Density-matrix bounds for ClPN as N–P–Cl bends, (7e, 7o)

The model geometry is Cs, with these bond lengths in Å: P–N 1.56; P–Cl 2.08. Angle: Cl–P–N 107°. From there the angle N–P–Cl is set to θ = 90°, 105°, 120°, 135°, 150°, 165° and 180°. At each point H is the Coulomb Hamiltonian of 7 electrons in the 7 natural orbitals of a ²A′ CASSCF/cc-pVDZ solution, with 16 inner orbitals (13 a′, 3 a″) kept full. This finite model is defined by its integrals in double precision, and its lower bounds say nothing about the continuum.

Orbitals at 105° (Cs labels; main atomic weights):
1 (a′): mixed; N 2p 33%, P 3s 32%, P 3p 17%
2 (a′): σ(P–N); P 3p 49%, N 2p 38%
3 (a″): π(P–N); N 2p 57%, P 3p 41%
4 (a′): on N; N 2p 79%, Cl 3p 9%
5 (a″): π*(P–N); P 3p 53%, N 2p 43%
6 (a′): σ*(P–N); P 3p 49%, N 2p 23%
7 (a′): σ*(P–Cl); P 3p 44%, Cl 3p 15%, non-valence 20%

E(θ) is H's lowest doublet eigenvalue, in millihartree (mEh) from −854.629 hartree. The correlation energy will mean its depth below Φ, the high-spin determinant of these orbitals with most weight in that state. How do the lower bounds hold up along this path, and what do they prove about its shape?

Energy bounds are rounded outwards (lower ones down, upper ones up). The gaps and percentages that follow come from the printed numbers.

⟨H⟩ is linear in the one- and two-electron density matrices (the moments), so its minimum under conditions that every state obeys is a lower bound, here certified in interval arithmetic. The minimizing moments are called the optimum. With annihilators a, occupations n = a†a and their total N, ⟨B†B⟩ ≥ 0 for any linear combination B of monomials aa (D), a†a† (Q) or a†a (G). For aaa (T1) or a†aa (T2), the three-electron terms cancel in ⟨B†B + BB†⟩ ≥ 0. With S_z = S = 1/2, the sum rules are ⟨X(N↑ − 4)⟩ = ⟨X(N↓ − 3)⟩ = ⟨XS₊⟩ = 0 for X = 1 or a†a.

Full CI gives the trial state Ψ (²A′), which is numerically exact, so the gaps below are the lower bounds' own slack.
θ | natural occupations | weight of Φ | correlation energy | E ≤
90° | 1.98 1.97 1.90 1.00 0.10 0.03 0.03 | 0.91 | 100 | −94.177
105° | 1.98 1.97 1.90 1.00 0.10 0.03 0.03 | 0.92 | 103 | −103.604
120° | 1.97 1.96 1.91 1.00 0.10 0.04 0.03 | 0.91 | 114 | −100.931
135° | 1.97 1.94 1.90 1.01 0.10 0.05 0.03 | 0.90 | 129 | −91.297
150° | 1.96 1.93 1.90 1.01 0.10 0.07 0.03 | 0.89 | 141 | −78.910
165° | 1.96 1.91 1.89 1.01 0.11 0.10 0.02 | 0.88 | 148 | −67.257
180° | 1.96 1.89 1.89 1.01 0.11 0.11 0.02 | 0.87 | 150 | −61.849

Lower bounds, with each gap as a share of the correlation energy:
θ | DQ | DQG | DQG+T1 | DQG+T1+T2
90° | −696 (602%) | −101.99 (7.8%) | −97.55 (3.4%) | −94.649 (0.47%)
105° | −759 (636%) | −115.29 (11%) | −108.08 (4.3%) | −104.196 (0.57%)
120° | −791 (605%) | −112.96 (11%) | −105.98 (4.4%) | −101.658 (0.64%)
135° | −823 (567%) | −102.89 (9.0%) | −96.98 (4.4%) | −92.213 (0.71%)
150° | −842 (541%) | −89.99 (7.9%) | −85.05 (4.4%) | −80.045 (0.80%)
165° | −845 (526%) | −78.33 (7.5%) | −73.71 (4.4%) | −68.592 (0.90%)
180° | −843 (521%) | −73.09 (7.5%) | −68.43 (4.4%) | −63.274 (0.95%)
mean seconds | 0.3 | 0.5 | 0.9 | 7.2

Next is the DQG optimum, uncertified. An eigenvalue is the least value of a condition's mean square over B with coefficients of norm 1 (– if above −10⁻⁵).
θ | DQG gap | largest difference from Ψ's occupations | T1 eigenvalue | T2 eigenvalue | gap closed by T1
90° | 7.813 | 0.018 | −0.0072 | −0.012 | 57%
105° | 11.686 | 0.021 | −0.0096 | −0.016 | 62%
120° | 12.029 | 0.023 | −0.010 | −0.015 | 58%
135° | 11.593 | 0.021 | −0.0093 | −0.014 | 51%
150° | 11.08 | 0.019 | −0.0082 | −0.012 | 45%
165° | 11.073 | 0.017 | −0.0078 | −0.011 | 42%
180° | 11.241 | 0.017 | −0.0081 | −0.011 | 41%

At 105°, Ψ has the leading weights |2221000⟩ 0.916, |2201200⟩ 0.030, |2111110⟩ 0.0057 (digits are occupations of that point's natural orbitals, in order). The DQG optimum violates T1, for example on orbitals 2 [σ(P–N)], 3 [π(P–N)] and 5 [π*(P–N)]. Take B₁ = a₅↓a₂↓a₂↑ and B₂ = a₅↓a₃↓a₃↑ (braces are anticommutators).
rounded mean of | Ψ | DQG
{B₁†, B₁} = n₂↑n₂↓n₅↓ + (1−n₂↑)(1−n₂↓)(1−n₅↓) = 1 − n₂↑ − n₂↓ − n₅↓ + n₂↑n₂↓ + n₂↑n₅↓ + n₂↓n₅↓ | 0.0424 | 0.0469
{B₂†, B₂} = n₃↑n₃↓n₅↓ + (1−n₃↑)(1−n₃↓)(1−n₅↓) | 0.0016 | −0.0002
{B₁†, B₂} = [n₅↓ + (1−n₅↓)]a†₂↑a†₂↓a₃↓a₃↑ = a†₂↑a†₂↓a₃↓a₃↑ | 0.0048 | 0.0090
The last column's −0.0002 for B₂ is already impossible, and the cross term makes it worse. For B = B₁ − 4B₂, ⟨B†B + BB†⟩ = 0.0469 − 16×0.0002 − 8×0.0090 = −0.0283, against 0.0296 in Ψ. Alone, this 2×2 block gains next to nothing.

That optimum also violates T2, for example on orbitals 1 [mixed], 2 [σ(P–N)], 3 [π(P–N)], 4 [on N], 5 [π*(P–N)], 6 [σ*(P–N)] and 7 [σ*(P–Cl)]. Take B₁ = a†₅↓a₄↑a₁↑, B₂ = a†₃↓a₆↑a₂↑ and B₃ = a†₃↓a₇↑a₁↑, with {B₁†, B₂} = 0.
rounded mean of | Ψ | DQG
{B₁†, B₁} = n₁↑n₄↑(1−n₅↓) + (1−n₁↑)(1−n₄↑)n₅↓ = n₅↓ + n₁↑n₄↑ − n₁↑n₅↓ − n₄↑n₅↓ | 0.9345 | 0.9311
{B₂†, B₂} = n₂↑(1−n₃↓)n₆↑ + (1−n₂↑)n₃↓(1−n₆↑) | 0.0065 | 0.0071
{B₃†, B₃} = n₁↑(1−n₃↓)n₇↑ + (1−n₁↑)n₃↓(1−n₇↑) | 0.0087 | 0.0063
{B₁†, B₃} = −[n₁↑ + (1−n₁↑)]a†₃↓a†₄↑a₇↑a₅↓ = −a†₃↓a†₄↑a₇↑a₅↓ | 0.0565 | 0.0645
{B₂†, B₃} = [(1−n₃↓) + n₃↓]a†₂↑a†₆↑a₇↑a₁↑ = a†₂↑a†₆↑a₇↑a₁↑ | −0.0041 | −0.0055
For B = B₁ − 7B₂ − 11B₃, the last column gives ⟨B†B + BB†⟩ = 0.9311 + 49×0.0071 + 121×0.0063 − 22×0.0645 − 154×0.0055 = −0.2247, against 0.4313 in Ψ. Alone, this 3×3 block gains next to nothing.

At 120°, where the DQG gap is largest in mEh, Ψ has the leading weights |2221000⟩ 0.910, |2201200⟩ 0.028, |2112100⟩ 0.0069. The DQG optimum violates T1, for example on orbitals 1 [σ(P–N)], 2 [mixed], 3 [π(P–N)] and 6 [σ*(P–N, P–Cl)]. Take B₁ = a₆↓a₃↓a₂↓ and B₂ = a₆↓a₃↓a₁↓.
rounded mean of | Ψ | DQG
{B₁†, B₁} = n₂↓n₃↓n₆↓ + (1−n₂↓)(1−n₃↓)(1−n₆↓) = 1 − n₂↓ − n₃↓ − n₆↓ + n₂↓n₃↓ + n₂↓n₆↓ + n₃↓n₆↓ | 0.0071 | 0.0082
{B₂†, B₂} = n₁↓n₃↓n₆↓ + (1−n₁↓)(1−n₃↓)(1−n₆↓) | 0.0084 | 0.0080
{B₁†, B₂} = [n₃↓n₆↓ − (1−n₃↓)(1−n₆↓)]a†₂↓a₁↓ = −(1 − n₃↓ − n₆↓)a†₂↓a₁↓ | −0.0066 | −0.0107
In the last column the cross term's size exceeds the Cauchy–Schwarz limit √(0.0082×0.0080) = 0.0081. For B = B₁ + B₂, ⟨B†B + BB†⟩ = 0.0082 + 0.0080 − 2×0.0107 = −0.0052, against 0.0023 in Ψ. Alone, this 2×2 block gives E ≥ −112.91, closing 0.4% of the gap.

That optimum also violates T2, for example on orbitals 3 [π(P–N)], 4 [nonbonding], 5 [π*(P–N)] and 7 [σ*(P–N, P–Cl)]. Take B₁ = a†₅↑a₅↓a₄↓ and B₂ = a†₇↑a₅↓a₃↓.
rounded mean of | Ψ | DQG
{B₁†, B₁} = n₄↓(1−n₅↑)n₅↓ + (1−n₄↓)n₅↑(1−n₅↓) = n₅↑ − n₄↓n₅↑ + n₄↓n₅↓ − n₅↑n₅↓ | 0.0113 | 0.0079
{B₂†, B₂} = n₃↓n₅↓(1−n₇↑) + (1−n₃↓)(1−n₅↓)n₇↑ | 0.0021 | 0.0000
{B₁†, B₂} = −[n₅↓ + (1−n₅↓)]a†₄↓a†₇↑a₅↑a₃↓ = −a†₄↓a†₇↑a₅↑a₃↓ | 0.0004 | 0.0035
In the last column B₂ has a mean square of about zero, which by Cauchy–Schwarz leaves no room for such a cross term. For B = B₁ − 2B₂, ⟨B†B + BB†⟩ = 0.0079 + 4×0.0000 − 4×0.0035 = −0.0061, against 0.0181 in Ψ. Alone, this 2×2 block gains next to nothing.

At 180°, Ψ has the leading weights |2221000⟩ 0.872, |2021200⟩ 0.026, |2201020⟩ 0.026. The DQG optimum violates T1, for example on orbitals 1 [σ(P–N)] and 4, 7 [σ*(P–N, P–Cl)]. Take B₁ = a₇↑a₄↑a₁↓ and B₂ = a₇↑a₁↓a₁↑.
rounded mean of | Ψ | DQG
{B₁†, B₁} = n₁↓n₄↑n₇↑ + (1−n₁↓)(1−n₄↑)(1−n₇↑) = 1 − n₁↓ − n₄↑ − n₇↑ + n₁↓n₄↑ + n₁↓n₇↑ + n₄↑n₇↑ | 0.0053 | 0.0066
{B₂†, B₂} = n₁↑n₁↓n₇↑ + (1−n₁↑)(1−n₁↓)(1−n₇↑) | 0.0048 | 0.0023
{B₁†, B₂} = −[n₁↓n₇↑ − (1−n₁↓)(1−n₇↑)]a†₄↑a₁↑ = (1 − n₁↓ − n₇↑)a†₄↑a₁↑ | 0.0041 | 0.0064
In the last column the cross term's size exceeds the Cauchy–Schwarz limit √(0.0066×0.0023) = 0.0039. For B = B₁ − B₂, ⟨B†B + BB†⟩ = 0.0066 + 0.0023 − 2×0.0064 = −0.0039, against 0.0019 in Ψ. Alone, this 2×2 block, the better of two tried, gives E ≥ −73.02, closing 0.6% of the gap.

One point's lower bound and another's upper bound enclose E(180°) − E(105°), which the trial energies put at 41.755.
conditions | at least | at most | width over that
DQG | −73.09 − (−103.604) = 30.514 | −61.849 − (−115.29) = 53.441 | 55%
DQG+T1 | −68.43 − (−103.604) = 35.174 | −61.849 − (−108.08) = 46.231 | 26%
DQG+T1+T2 | −63.274 − (−103.604) = 40.33 | −61.849 − (−104.196) = 42.347 | 4.8%
DQG+T1+T2 proves that 105° is the lowest of these points in this orbital space, whereas DQG+T1 cannot rule out 120°.